Li₂He⁷⁺ as a scalene triangle: a lower bound from the local energy of a combination of Slater functions

An electron moves around these fixed nuclei, with positions (x, y, z) in bohr:
  1: charge 2 at (0.27, 0.44, 0)
  2: charge 3 at (−0.41, 0.08, 0)
  3: charge 3 at (0.32, −0.22, 0)
E is the ground-state energy. In atomic units, without the constant repulsion between the nuclei, H = −∇²/2 + V, where V is the sum over the nuclei of −(charge)/(distance from the nucleus). Write Δ for ∇².
A variational calculation with many Gaussians gives E ≈ −12.443 (computed). The task is to prove a lower bound without a basis set.

Terms that are alike share a coefficient, and are written as sums:
  Σ is over all the nuclei
  Σ_A is over nucleus 1
  Σ_C is over nucleus 3
  Σ_K is over the pair (1, 3), 0.66 apart
  Σ_L is over the pair (1, 2), 0.77 apart
  Σ_M is over the pair (2, 3), 0.79 apart
  Σ_T is over the triple (1, 2, 3)
Inside a sum, a, b and d are the electron's distances from the first, second and third nucleus. So |∇a| = 1 and Δa = 2/a, and c = ∇a·∇b is the cosine of the angle between the directions to the two nuclei. Also r² = x² + y² + z².

For a positive function P, which may have cusps but no kink across a surface, the local energy of φ = P is
  W = Hφ/φ = V − ΔP/(2P).
For any state ψ, integration by parts gives ⟨ψ|H − W|ψ⟩ = ∫|∇ψ − ψ∇φ/φ|²/2 ≥ 0, so E ≥ inf W (Barta's inequality). If P is a linear combination of fixed functions, W ≥ a given bound is one linear constraint on the coefficients for each point, so the best bound comes from linear programs, and needs no integrals. Only a few constraints are active. Adding a multiple of f to P changes W at the rate ((V − W)f − Δf/2)/P. The sum of these rates, weighted by the active constraints' Lagrange multipliers, is the rate at which the best bound starts to change, so it gives the coefficient's sign. The exception is an f that outgrows P far away, as a negative coefficient would then make P negative. Limits are for ε → 0⁺. Where W diverges, the constraint is that its leading coefficient is not negative, and the rates are those of that coefficient. The rates use the printed coefficients. Multipliers and optimized values are only computed. The multipliers add up to 1, apart from those where W diverges, and negligible ones are left out. “Proved” means that P > 0 and W ≥ the bound were verified for all configurations by interval arithmetic on boxes, with 1/r as a coordinate far away, and with each pole bounded through its coefficient. Proved bounds are rounded down, and the gaps and their percentages come from the bounds and E as printed.

Far away, W tends to −k²/2 if P falls off as exp(−kr), so the bound can only approach E if k ≤ √(−2E) ≈ 4.99. Start with equal orbitals on all the nuclei, P = Σ(exp(−4.3a)). At a nucleus, W has a pole with coefficient 4.3/P minus the charge. For one nucleus of each kind:
  nucleus 1: P ≈ 1.095, coefficient 1.927
  nucleus 2: P ≈ 1.070, coefficient 1.019
  nucleus 3: P ≈ 1.092, coefficient 0.938
No pole is negative, and E ≥ −18 is proved, which leaves a gap of 5.6 to the computed E. W is lowest at (0.01, 0.04, 0), 0.40 from nucleus 3, which is constraint (1).

Each new term comes from a scan of simple ones, with exponents and constants sized from the variational calculation. Every candidate in turn is added, with all the coefficients roughly optimized, and is set aside if that fails or makes them very large. One of the rest is picked by how close its bound comes to the computed E, with a penalty for a long formula. The other candidates shown are sampled afterwards, favouring those that gain, but leaving out any that beat it or nearly tie. Pairs of the candidates shown are tried too, though some may be skipped. A pair is kept only if it looks clearly better than those tried that include the term picked and have no tiny coefficient. The search also tries dropping a term that it added earlier. These tries are reported only when they are adopted.

Round 1. About 130 candidates are tried for a term βf, including these:
  f = Σ_M(exp(−3a − 3b)), Δf = Σ_M((−6/a − 6/b + 18 + 18c) exp(−3a − 3b)).
  f = Σ_T(exp(−1.5a − 1.5b − 1.5d)).
  f = Σ_L(exp(−2.15a − 2.15b)), Δf = Σ_L((−4.3/a − 4.3/b + 9.245(1 + c)) exp(−2.15a − 2.15b)).
  f = exp(−4.3√(0.2 + r²)), Δf = (18.49r²/(0.2 + r²) + 4.3r²/((0.2 + r²)√(0.2 + r²)) − 12.9/√(0.2 + r²)) exp(−4.3√(0.2 + r²)).
With all the coefficients optimized again:
  f | rate at (1) | best β | bound
  Σ_M(exp(−3a − 3b)) | 2.2 | 4.6 | −15.9
  Σ_T(exp(−1.5a − 1.5b − 1.5d)) | 2.9 | 4.3 | −13.8
  Σ_L(exp(−2.15a − 2.15b)) | 2.0 | 1.6 | −16.9
  exp(−4.3√(0.2 + r²)) | 4.2 | 2.4 | −15.3
Keep Σ_T(exp(−1.5a − 1.5b − 1.5d)), so that P = Σ(exp(−4.3a)) + β Σ_T(exp(−1.5a − 1.5b − 1.5d)).
With β = 4.2, E ≥ −13.76 is proved, which leaves a gap of 1.3.
At the optimum, the active constraint is:
  (1) (0.403, −0.043, 0), 0.20 from nucleus 3: multiplier 1

Round 2. About 130 candidates are tried for a term γf, including these:
  f = x² exp(−6√(0.2 + r²)), Δf = (2 + 36r²x²/(0.2 + r²) + 6r²x²/((0.2 + r²)√(0.2 + r²)) − 42x²/√(0.2 + r²)) exp(−6√(0.2 + r²)).
  f = Σ_L(ab exp(−2.15a − 2.15b)), Δf = Σ_L((2a/b + 2b/a − 4.3a(2 + c) − 4.3b(2 + c) + 2c + 9.245ab(1 + c)) exp(−2.15a − 2.15b)). It outgrows P far away, so γ ≥ 0.
  f = Σ_A(exp(−4.3a)/(1 + a)), Δf = Σ_A((−8.6/(a(1 + a)) + 18.49/(1 + a) − 2/(a(1 + a)²) + 8.6/(1 + a)² + 2/(1 + a)³) exp(−4.3a)).
  f = Σ_K(exp(−2.15a − 2.15b)), Δf = Σ_K((−4.3/a − 4.3/b + 9.245(1 + c)) exp(−2.15a − 2.15b)).
  f = Σ_L(exp(−3.44a − 0.86b)), Δf = Σ_L((−6.88/a − 1.72/b + 0.7396(17 + 8c)) exp(−3.44a − 0.86b)).
  f = Σ_A(exp(−4.3a)/(0.5 + a)), Δf = Σ_A((−8.6/(a(0.5 + a)) + 18.49/(0.5 + a) − 2/(a(0.5 + a)²) + 8.6/(0.5 + a)² + 2/(0.5 + a)³) exp(−4.3a)).
With all the coefficients optimized again:
  f | rate at (1) | best γ | bound
  x² exp(−6√(0.2 + r²)) | 0.039 | 0.69 | −13.74
  Σ_L(ab exp(−2.15a − 2.15b)) | −0.13 | no gain (meaning under about 1% of what is left to gain)
  Σ_A(exp(−4.3a)/(1 + a)) | −0.91 | −0.55 | −13.53
  Σ_K(exp(−2.15a − 2.15b)) | 1.1 | 0.070 | −13.71
  Σ_L(exp(−3.44a − 0.86b)) | −0.77 | −1.1 | −13.33
  Σ_A(exp(−4.3a)/(0.5 + a)) | −1.5 | −0.21 | −13.59
Keep Σ_L(exp(−3.44a − 0.86b)), so that P = Σ(exp(−4.3a)) + β Σ_T(exp(−1.5a − 1.5b − 1.5d)) + γ Σ_L(exp(−3.44a − 0.86b)).
With γ = −1.1 and β = 6, E ≥ −13.36 is proved, which leaves a gap of 0.92.
At the optimum, the active constraints are:
  (1) (0.1, −0.36, 0), 0.26 from nucleus 3: multiplier 0.81
  (2) (−0.12, 0.59, 0), 0.42 from nucleus 1: multiplier 0.19

Round 3. About 130 candidates are tried for a term δf, including these:
  f = Σ_C(exp(−4.3a)), Δf = Σ_C((18.49 − 8.6/a) exp(−4.3a)).
  f = Σ_K(exp(−4.3a)/(0.5 + b)), Δf = Σ_K((−8.6/(a(0.5 + b)) + 18.49/(0.5 + b) − 2/(b(0.5 + b)²) + 8.6c/(0.5 + b)² + 2/(0.5 + b)³) exp(−4.3a)).
  f = y² exp(−6√(0.2 + r²)), Δf = (2 + 36r²y²/(0.2 + r²) + 6r²y²/((0.2 + r²)√(0.2 + r²)) − 42y²/√(0.2 + r²)) exp(−6√(0.2 + r²)).
  f = Σ_L(exp(−2.15a − 2.15b)/(a + b)), Δf = Σ_L((−4.3/(a(a + b)) − 4.3/(b(a + b)) + 9.245(1 + c)/(a + b) − 2/(a(a + b)²) − 2/(b(a + b)²) + 8.6(1 + c)/(a + b)² + 4(1 + c)/(a + b)³) exp(−2.15a − 2.15b)).
  f = Σ_A(a³ exp(−4.3a)), Δf = Σ_A((12a − 34.4a² + 18.49a³) exp(−4.3a)). It outgrows P far away, so δ ≥ 0.
  f = Σ_L((a + b)² exp(−2.15a − 2.15b)), Δf = Σ_L((4(a + b)/a − 4.3(a + b)²/a + 4(a + b)/b − 4.3(a + b)²/b + 4(1 + c) − 17.2(1 + c)(a + b) + 9.245(1 + c)(a + b)²) exp(−2.15a − 2.15b)). It outgrows P far away, so δ ≥ 0.
With all the coefficients optimized again:
  f | rates at (1), (2) | weighted sum | best δ | bound
  Σ_C(exp(−4.3a)) | 0.88, −0.19 | 0.68 | 0.10 | −13.27
  Σ_K(exp(−4.3a)/(0.5 + b)) | −0.47, −0.22 | −0.42 | −0.40 | −13.18
  y² exp(−6√(0.2 + r²)) | 0.067, 0.097 | 0.073 | 4.3 | −13.20
  Σ_L(exp(−2.15a − 2.15b)/(a + b)) | −0.33, 0.98 | −0.081 | no gain
  Σ_A(a³ exp(−4.3a)) | −0.045, −0.063 | −0.048 | no gain
  Σ_L((a + b)² exp(−2.15a − 2.15b)) | −0.28, 0.65 | −0.10 | no gain
Keep Σ_K(exp(−4.3a)/(0.5 + b)), so that P = Σ(exp(−4.3a)) + β Σ_T(exp(−1.5a − 1.5b − 1.5d)) + γ Σ_L(exp(−3.44a − 0.86b)) + δ Σ_K(exp(−4.3a)/(0.5 + b)).
With δ = −0.4, γ = −1 and β = 6, E ≥ −13.2 is proved, which leaves a gap of 0.76.

So far, P = Σ(exp(−4.3a)) + 6 Σ_T(exp(−1.5a − 1.5b − 1.5d)) − Σ_L(exp(−3.44a − 0.86b)) − 0.4 Σ_K(exp(−4.3a)/(0.5 + b))
gives E ≥ −13.2. The gap is 6.1% of the binding energy, −E.

The search went further, and tried other values of k. Those steps are left out, as each gained little or was not proved, but they did lead to a better bound. The best one proved is E ≥ −13.09, which leaves a gap of 0.65, and comes from
  P = Σ(exp(−4.3a)) + 6.1 Σ_T(exp(−1.5a − 1.5b − 1.5d)) − Σ_L(exp(−3.44a − 0.86b)) − 0.4 Σ_K(exp(−4.3a)/(0.5 + b)) − 3z² exp(−6√(0.2 + r²)).